The Hartree–Fock weight in cis-HNSO, from energy moments

HNSO is a chain H–N–S–O with dihedral angle τ (0° is cis), with z pointing from N to S and H in the yz plane on the +y side. It has N–H = 1.03 Å, N–S = 1.54 Å, O–S = 1.48 Å, ∠HNS = 115°, ∠OSN = 120° and τ = 0°. Ĥ is the Coulomb Hamiltonian of 14 electrons (18 more are frozen) in 10 orbitals: 9a′² 10a′² 11a′² 2a″² 12a′² 13a′² 3a″² of Hartree–Fock (RHF) in cc-pVDZ, and the lowest 3 of the 4 virtual combinations closest to the STO-3G space. Its rounded integrals define a finite-basis problem, not the continuum one. Energies are in mEh, with totals counted from E(RHF) = −527.336 Eh. The Fock levels are 9a′ −864 (37% on S), 10a′ −688 (43% on O), 11a′ −624, 2a″ −602 (47% on S), 12a′ −494 (58% on N), 13a′ −459 (58% on O), 3a″ −431 (52% on N), 4a″ 98 (49% on S), 14a′ 422 (50% on S) and 15a′ 474 (38% on S). Percentages are uncertified weights of orbitals on atoms and, below, of vectors in excitations i → a of the RHF determinant (only the largest are listed).

ψ is the lowest of 2528 ¹A′ states (in Cs), with energy E₀. Bound w = |⟨Φ|ψ⟩|², for the RHF determinant Φ, from its Lanczos coefficients a_k (diagonal) and b_k, which encode its energy moments, and a sharp floor under the second level. Bounds are rounded outwards. Widths are taken from the printed bounds; other table entries, intermediate steps and diagnostics use unrounded values.

As exceptions, (V/D)², the share of the variance and the share of the slack come from the printed numbers.

The second ¹A′ level (72% 3a″ → 4a″), rounded down, is β = 195. A verified Cholesky factorization of Ĥ − β plus a rank-one term proves that only ψ lies below it (this step needs the whole matrix, and is not timed below). So w is Φ's whole weight below 195. These are the heaviest excitations in ψ, each with the norm V and mean energy D of its part of ĤΦ, and the first-order weight (V/D)² (all uncertified):
excitation | coupling V | energy D | (V/D)² | weight in ψ
3a″² → 4a″² | 123 | 563 | 0.048 | 0.028
12a′ 3a″ → 4a″ 14a′ | 101 | 1006 | 0.010 | 0.0066
13a′ 3a″ → 4a″ 15a′ | 99 | 1064 | 0.0087 | 0.0053
2a″² → 4a″² | 91 | 858 | 0.011 | 0.0049
2a″ → 4a″ | 0 | – | 0 | 0.0041

Their V² make up 38% of the variance, b₁² = 338.40². With a₁ = 0, Cantelli's inequality gives w ≥ 195²/(195² + 338.40²) ≈ 0.249. Next, a₂ = 1528.98, so the Ritz values are 764.49 ∓ √(764.49² + 338.40²) = −71.55 and 1600.53. As E₀ is below the first, averaging (Ĥ − 1600.53)² in Φ gives w ≤ (338.40² + 1600.53²)/1672.08² ≈ 0.958 (Gauss). For the other side, the pivots of the Lanczos matrix minus β start from d₁ = −195, with d₂ = 1528.98 − 195 + 338.40²/195 = 1921.2. Closing the chain with a* = β + b₂²/d₂ = 195 + 820.32²/1921.2 = 545.3 makes β an eigenvalue, with the levels −157.2, 195 and 2036.5 (Gauss–Radau) and the lowest eigenvector (1, −0.4646, 0.5426). No spectrum with these moments has less weight below β (Chebyshev–Markov–Stieltjes), so w ≥ 1/(1 + 0.4646² + 0.5426²) ≈ 0.662.

Repeating this for 10 steps (54 ms to find a_k and b_k), the lowest levels also enclose E₀ (Lehmann, Ritz). The last column uses the uncertified w = 0.91681:
k | a_k | b_k | d_k | a* | E₀ ≥ | E₀ ≤ | w ≥ | w ≤ | width/(1 − w)
1 | 0 | 338 | −195 | −392 | −587.3 | 0 | 0.249 | 1 | 9.0
2 | 1529 | 820 | 1921 | 545 | −157.3 | −71.5 | 0.662 | 0.958 | 3.6
3 | 2871 | 1589 | 2326 | 1281 | −108.3 | −82.7 | 0.819 | 0.940 | 1.5
4 | 4061 | 2219 | 2780 | 1966 | −96.4 | −86.1 | 0.874 | 0.932 | 0.70
5 | 4863 | 2445 | 2897 | 2259 | −92.4 | −87.7 | 0.896 | 0.926 | 0.36
6 | 5042 | 2275 | 2783 | 2055 | −90.6 | −88.5 | 0.907 | 0.923 | 0.19
7 | 4135 | 1856 | 2081 | 1851 | −89.92 | −89.02 | 0.9124 | 0.9201 | 0.093
8 | 3895 | 1950 | 2044 | 2055 | −89.66 | −89.24 | 0.9146 | 0.9187 | 0.049
9 | 3844 | 1661 | 1789 | 1737 | −89.55 | −89.36 | 0.9156 | 0.9177 | 0.025
10 | 3537 | 1606 | 1800 | 1629 | −89.492 | −89.415 | 0.91624 | 0.91718 | 0.011

At k = 3, 81% of the slack is in the lower bound, whose spectrum puts 0.14 at 195. The true second level has 0.00060, and the heaviest excited levels have 0.013 at 281 (51% 2a″ → 4a″), 0.0035 at 787 (30% 9a′ → 14a′) and 0.0032 at 799 (16% 11a′² → 4a″²), uncertified. Lowering β to 53 or −33 would leave w ≥ 0.604 or 0.172. Knowing E₀ = −89.45 would give Eckart's w ≥ 195/284.45 ≈ 0.685, and Gordon's w ≤ 1/(1 + (89.45/338.40)²) ≈ 0.935, and then [0.878, 0.925] at k = 2, [0.904, 0.921] at k = 3 and [0.9116, 0.9189] at k = 4.

Varying O–S, with new orbitals each time:
O–S | b₁ | a₂ | b₂ | β | w ≥ (Cantelli) | w at k = 2 | w later | heaviest excitation
1.30 Å | 323 | 1621 | 776 | 252 | 0.378 | [0.774, 0.965] | [0.9343, 0.9392] at k = 7 | 2.2% 3a″² → 4a″²
1.48 Å | 338 | 1529 | 820 | 195 | 0.249 | [0.662, 0.958] | [0.9146, 0.9187] at k = 8 | 2.8% 3a″² → 4a″²
1.70 Å | 359 | 1343 | 760 | 86 | 0.054 | [0.417, 0.941] | [0.8584, 0.8631] at k = 10 | 2.6% 3a″² → 4a″²
2.00 Å | 319 | 1154 | 638 | −18 | none | [0.099, 0.938] | [0.6807, 0.6845] at k = 13 | 9.0% 3a″ 13a′ → 4a″ 14a′
2.40 Å | 273 | 1179 | 601 | −69 | none | [0, 0.954] | [0.3542, 0.3633] at k = 20 | 24% 3a″ 13a′ → 4a″ 14a′

So w falls at each step from 1.30 Å to 2.40 Å.